Extinction rate of branching run-and-tumble particles

Each site of an infinite chain is empty (0) or holds a particle (moving right, R, or left, L). Strings of adjacent sites change as follows:
R → 0 and L → 0 at rate 1 each
R0 → 0R and 0L → L0 at rate 0.25 each
R → L and L → R at rate 0.5 each
R0 → RR and 0L → LL at rate 0.75 each
Bound the gap α above the empty state: the supremum of the rates at which the mean particle number decays exponentially from every finite start.

Bounds are rounded outwards (lower ones down, upper ones up). Percentages come from the printed bounds.

Let [w] count the occurrences of a pattern w, with * for any site, and let a prime denote the expected rate of change. Empty sites can be eliminated, as in [R0] = [R] − [RL] − [RR]. Then
[L]′ = −0.75[L] + 0.5[R] − 0.75[LL] − 0.75[RL]
[R]′ = 0.5[L] − 0.75[R] − 0.75[RL] − 0.75[RR]
[LL]′ = 0.75[L] − 4[LL] + 0.5[LR] − 0.25[RL] + [L*L] − 0.75[LLL] − [LRL] + 0.25[RLL]
[LR]′ = 0.5[LL] − 3.5[LR] + 0.5[RR] + 0.25[LLR] + 0.25[LRL] + 0.25[LRR] + 0.25[RLR]
[RL]′ = 0.5[LL] − 3[RL] + 0.5[RR] + 2[R*L] − 2[RLL] − 2[RRL]
[RR]′ = 0.75[R] + 0.5[LR] − 0.25[RL] − 4[RR] + [R*R] − [RLR] + 0.25[RRL] − 0.75[RRR]

Lower bounds. These equations need not close. It is enough to find a combination F, at least a multiple of the particle number, with F′ ≤ −γF in every finite configuration; then α ≥ γ.
- F = [L] + [R] has F′ = −0.25[L] − 0.25[R] − 0.75[LL] − 1.5[RL] − 0.75[RR]. On the configurations R, L, RR, RL, LR, LL, −F′/F is 0.25, 0.25, 0.63, 1.00, 0.25, 0.63. In general −F′ − 0.25F = 0.75[RR] + 1.5[RL] + 0.75[LL] ≥ 0, so α ≥ 0.25.
- F = 10[L] + 10[R] − 3[LL] − [LR] − 5[RL] − 3[RR] = 7[R] + 7[L] + [0R] + 3[0L] + 2[R0] has F′ = −4.75[L] − 4.75[R] + 1.5[LL] + 0.5[LR] + 1.5[RL] + 1.5[RR] − 3[L*L] + 2.25[LLL] − 0.25[LLR] + 2.75[LRL] − 0.25[LRR] − 10[R*L] − 3[R*R] + 9.25[RLL] + 2.75[RLR] + 9.25[RRL] + 2.25[RRR]. On the configurations R, L, RR, RL, LR, LL, −F′/F is 0.48, 0.48, 0.47, 0.53, 0.47, 0.47. In general −F′ − 0.47F = 0.01[RR] + 0.95[RL] + 0.07[LR] + 0.01[LL] + 0.05[0R0] + 0.05[0L0] + 3[R0R] + 10[R0L] + 0.7[RRR] + 0.7[RRL] + 0.2[RLR] + 0.7[RLL] + 3[L0L] + 0.2[LRR] + 0.2[LRL] + 0.2[LLR] + 0.7[LLL] ≥ 0, so α ≥ 0.47.

Upper bounds. Ending the process once its particles span more than 2 sites only speeds the decay. The shapes R, L, RR, RL, LR, LL then have the generator G = [[−2.25,0.5,0.75,0,0,0], [0.5,−2.25,0,0,0,0.75], [2,0,−4,0.5,0.5,0], [1,1,0.5,−3,0,0.5], [1,1,0.5,0,−5,0.5], [0,2,0,0.5,0.5,−4]]. The vector f = (3, 3, 3, 4, 2, 3) has −Gf = (3, 3, 3, 3, 1, 3) ≤ 1.00f, so α ≤ 1.00. Widths 1, 2, 3, 5, 7 with f optimized give 1.75, 0.976, 0.731, 0.576, 0.531 (the last in 2 s).

An F with F′ ≥ −γF likewise gives α ≤ γ. Linear programs over the patterns up to each length, verified in integers, give:
length | α ≥ | α ≤ | seconds
1 | 0.250 | 1.00 | 0.2
2 | 0.477 | 0.735 | 0.2
3 | 0.499 | 0.628 | 0.3
4 | 0.503 | 0.575 | 0.7
5 | 0.504 | 0.546 | 7

So 0.504 ≤ α ≤ 0.531, a width of 5.1% of the upper bound. Counts of single sites reach 47% of the upper bound.